A particle in a wavy disc with the harmonic 5

A hard wall follows (0.6ρ cos t, ρ sin t), with ρ = 1 + 0.1 cos 5t. Bound the lowest eigenvalue λ of the continuum −∇² inside.

Bounds, including those on the sums u and v, are rounded outwards (lower ones down, upper ones up). Percentages come from the printed bounds.

The area is 0.603π, so Faber–Krahn gives λ ≥ 9.590. In polar coordinates, these two sums solve −∇²ψ = k²ψ exactly, for k = 3.27 and 3.44:

u = J₀(3.27r) + 0.06 J₁(3.27r) cos θ − 0.7 J₂(3.27r) cos 2θ + 0.59 J₃(3.27r) cos 3θ + 0.05 J₄(3.27r) cos 4θ + 4.8 J₅(3.27r) cos 5θ
v = J₀(3.44r) + 0.07 J₁(3.44r) cos θ − 0.62 J₂(3.44r) cos 2θ + 0.55 J₃(3.44r) cos 3θ + 0.02 J₄(3.44r) cos 4θ + 3.3 J₅(3.44r) cos 5θ

Along the part of the wall that symmetry doesn't repeat, with each term rounded to three decimals and left out if that gives zero:

t | r, θ | u on the wall | v on the wall
0° | 0.660, 0.0° | 0.134 + 0.034 − 0.271 + 0.092 + 0.002 + 0.048 = 0.039 | 0.072 + 0.038 − 0.253 + 0.096 + 0.001 + 0.042 = −0.004
15° | 0.651, 24.1° | 0.150 + 0.031 − 0.178 + 0.027 − 0.023 = 0.007 | 0.088 + 0.035 − 0.167 + 0.028 − 0.020 = −0.036
30° | 0.659, 43.9° | 0.136 + 0.024 − 0.010 − 0.061 − 0.002 − 0.037 = 0.050 | 0.074 + 0.028 − 0.010 − 0.064 − 0.001 − 0.032 = −0.005
45° | 0.766, 59.0° | −0.051 + 0.015 + 0.147 − 0.128 − 0.002 + 0.040 = 0.021 | −0.114 + 0.017 + 0.135 − 0.133 − 0.001 + 0.035 = −0.061
60° | 0.962, 70.9° | −0.306 + 0.006 + 0.267 − 0.166 + 0.002 + 0.251 = 0.054 | −0.347 + 0.005 + 0.233 − 0.167 + 0.001 + 0.212 = −0.063
75° | 1.073, 80.9° | −0.381 + 0.001 + 0.304 − 0.105 + 0.008 + 0.279 = 0.106 | −0.399 + 0.001 + 0.253 − 0.103 + 0.004 + 0.233 = −0.011
90° | 1.000, 90.0° | −0.337 + 0.336 + 0.008 = 0.007 | −0.371 + 0.289 + 0.004 = −0.078
105° | 0.884, 99.1° | −0.221 − 0.004 + 0.321 + 0.079 + 0.005 − 0.126 = 0.054 | −0.273 − 0.004 + 0.286 + 0.080 + 0.002 − 0.107 = −0.016
120° | 0.871, 109.1° | −0.204 − 0.008 + 0.264 + 0.140 + 0.001 − 0.165 = 0.028 | −0.258 − 0.008 + 0.237 + 0.143 + 0.001 − 0.140 = −0.025
135° | 0.883, 121.0° | −0.219 − 0.012 + 0.159 + 0.170 − 0.003 − 0.075 = 0.020 | −0.272 − 0.012 + 0.142 + 0.173 − 0.002 − 0.064 = −0.035
150° | 0.784, 136.1° | −0.079 − 0.021 − 0.012 + 0.090 − 0.004 + 0.081 = 0.055 | −0.140 − 0.022 − 0.011 + 0.093 − 0.002 + 0.069 = −0.013
165° | 0.618, 155.9° | 0.211 − 0.032 − 0.167 − 0.024 + 0.018 = 0.006 | 0.151 − 0.036 − 0.157 − 0.025 + 0.016 = −0.051
180° | 0.540, 180.0° | 0.360 − 0.035 − 0.208 − 0.055 + 0.001 − 0.019 = 0.044 | 0.306 − 0.041 − 0.198 − 0.059 + 0.001 − 0.016 = −0.007

A fine grid with a bound on the second derivative proves u ≥ 0.0039 and v ≤ −0.0038 on the whole wall. As v(0) = 1, a nodal domain of v lies inside, so λ ≤ 3.44² = 11.8336. If u were negative somewhere inside, that nodal domain would have the level 3.27², and so by Faber–Krahn an area of at least 0.5408π. For r ≤ 0.3, |Jₘ(x)| ≤ (x/2)ᵐ/m! gives u ≥ J₀(0.981) − 0.127 > 0. The remaining area 0.513π is too small. So u is positive, and by Barta λ ≥ 3.27² = 10.6929. Linear programs for the coefficients, which must leave a margin for the gaps in the grid, give:

highest order | lower | upper | gap/upper | time
0 | 5.0 | 19.9 | 75% | 0.1 s
1 | 5.3 | 16.1 | 67% | 0.3 s
2 | 8.9 | 13.5 | 34% | 0.4 s
4 | 9.3 | 12.9 | 28% | 0.5 s
7 | 10.80 | 11.70 | 7.7% | 0.6 s
11 | 11.08 | 11.43 | 3.1% | 0.9 s
17 | 11.15 | 11.35 | 1.8% | 1.8 s

The best lower bound, 11.15, beats Faber–Krahn by 16%.